Contact forces on a line: energy bounds for ABCD with masses 2 : 1 : 6 : 1

Particles on a continuous line, at zero total momentum, have H = Σpᵢ²/2mᵢ − Σgᵢⱼ δ(xᵢ − xⱼ), with ħ = 1, masses m_A = 2, m_B = 1, m_C = 6 and m_D = 1, and couplings g_AB = 2, g_AC = 3, g_AD = 1, g_BC = 4, g_BD = −1 and g_CD = 4. Bound the bottom E of the spectrum of ABCD, and test its stability.

Bounds given as decimals are rounded outwards (lower ones down, upper ones up), and decimal values of ε down. Percentages come from the printed numbers.

Pairs. If the kinetic energy is shared out as Σaᵢⱼpᵢⱼ², with pᵢⱼ conjugate to xᵢ − xⱼ, each attractive pair contributes at least −g²/4a. With μ the reduced mass, the naive a = 1/(6μ) drops the pairs' overall motion, and Hall and Post's a = (mᵢ + mⱼ)/(2μΣm) does not. Their optimized version also mixes spectators' momenta into each pᵢⱼ (particles are numbered alphabetically). Percentages are gaps to the best upper bound, relative to its size.
The attractive pairs AB, AC, AD, BC and CD get a = (1/4, 1/9, 1/4, 7/36, 7/36) and E ≥ −4 − 81/4 − 1 − 144/7 − 144/7 = −1859/28 (155%), or a = (9/40, 4/15, 9/40, 49/120, 49/120) and E ≥ −40/9 − 135/16 − 10/9 − 480/49 − 480/49 ≥ −33.59 (29%). With p₁₂ = (p₁ − p₂)/2 + (23/160)p₃ + (27/160)p₄, p₁₃ = (p₁ − p₃)/2 − (1/4)p₂ − (23/76)p₄, p₁₄ = (p₁ − p₄)/2 + (22/97)p₂ + (18/97)p₃, p₂₃ = (p₂ − p₃)/2 − (21/61)p₁ − (25/61)p₄ and p₃₄ = (p₃ − p₄)/2 + (59/148)p₁ + (63/148)p₂, the shares can be a = (0.26367, 0.27004, 0.13797, 0.45398, 0.50382), rounded down, and E ≥ −30.69 (18%).

Orderings. Cut space into the orderings of the particles, and split each contact's g into shares y and y′ for the two orderings that meet there. In one ordering, give the particles numbers u that step up by y from left to right. Completing the squares |∂ᵢΨ + 2mᵢuᵢΨ|², with Σmu shifted to 0, absorbs those shares and leaves the energy ε = −2[Σmu² − (Σmu)²/Σm], so E ≥ min ε. One choice is y = g/2. Another is Barta's, 2mᵢuᵢ = −∂ᵢ ln ψ for ψ = exp(−Σκᵢⱼ|xᵢ − xⱼ|) with κ = μg, and then ε is ψ's local energy. Mirror images are counted together.
Here κ = 4/3 (AB), 9/2 (AC), 2/3 (AD), 24/7 (BC), −1/2 (BD) and 24/7 (CD).
ordering | ε for y = g/2 | 2mu from ψ | its ε
ABCD | −224/5 | −13/2, −67/42, 9/2, 151/42 | −19.99
ABDC | −461/20 | −13/2, −67/42, −137/42, 159/14 | −27.91
ACBD | −429/20 | −13/2, −33/14, 221/42, 151/42 | −31.34
ACDB | −429/20 | −13/2, −33/14, 193/42, 179/42 | −30.67
ADBC | −69/4 | −13/2, −95/42, −109/42, 159/14 | −27.24
ADCB | −36 | −13/2, −95/42, 9/2, 179/42 | −23.90
BACD | −541/20 | −179/42, −23/6, 9/2, 151/42 | −20.91
BADC | −709/20 | −179/42, −23/6, −137/42, 159/14 | −28.83
BCAD | −116/5 | −179/42, −9/2, 31/6, 151/42 | −23.91
BDAC | −261/20 | −179/42, −193/42, −5/2, 159/14 | −31.96
CABD | −73/4 | −159/14, 5/2, 221/42, 151/42 | −32.62
CBAD | −841/20 | −159/14, 109/42, 31/6, 151/42 | −27.26
Halving is limited by ABCD, where u = (0, 1, 3, 5) and E ≥ −2[80 − 24²/10] = −224/5 (72%). Barta's choice is limited by CABD, and gives E ≥ −32.62 (25%).

Best shares. Maximizing min ε, with y + y′ ≥ g at each contact, is a convex problem, whose solution is rounded here. The last column compares its multipliers with the orderings' probabilities in the best one-term trial state, each rounded so that they add up to 1.
ordering | y | ε | probability
ABCD | 0.664, 1.57, 1.612 | −26.18 | 0.095 / 0.105
ABDC | 0.918, −0.751, 2.388 | −26.19 | 0.036 / 0.036
ACBD | 1.49, 2.43, −0.733 | −26.19 | 0.115 / 0.105
ACDB | 1.445, 2.262, −0.267 | −26.18 | 0.098 / 0.091
ADBC | 0.598, −0.249, 2.2 | −26.18 | 0.034 / 0.035
ADCB | 0.321, 1.738, 1.8 | −26.19 | 0.084 / 0.087
BACD | 1.336, 1.413, 1.737 | −26.19 | 0.144 / 0.158
BADC | 1.082, −0.358, 2.263 | −26.19 | 0.056 / 0.055
BCAD | 2.02, 1.587, 0.679 | −26.17 | 0.145 / 0.151
BDAC | −0.188, 1.358, 1.555 | −26.19 | 0.059 / 0.054
CABD | 1.51, 1.69, −0.812 | −26.19 | 0.072 / 0.063
CBAD | 1.98, 0.31, 0.402 | −26.20 | 0.062 / 0.060
So E ≥ −26.20, and with six decimals in y, E ≥ −26.182 (0.39%, 0.08 s).

Upper bounds. The state exp(−Σ c × gap between neighbours) is continuous if each rate c depends only on the two groups that the gap separates, and an ordering then has weight Π1/c, as does its mirror image.
Barta's ψ has c = 13/2 (A|BCD), 179/42 (B|ACD), 159/14 (C|ABD), 151/42 (D|ABC), 170/21 (AB|CD), 62/7 (AC|BD) and 184/21 (AD|BC), and the weighted mean of its unrounded ε gives E ≤ −25.90. Rates (6.6, 4.4, 11, 3.8, 8.5, 8.5, 8.9) give −26.012, and a sum of six such terms gives −26.081 (6.2 s).

Result. The same method bounds the fragments, whose energies are the break-up thresholds. For the whole cluster, −26.182 ≤ E ≤ −26.081. The thresholds obey E(ABC) ≥ −18.684, E(ACD) ≥ −15.951, E(BCD) ≥ −12.250 and E(CD) + E(AB) ≥ −8.191, and the rest are no lower than the last, so ABCD is stable by at least 7.3.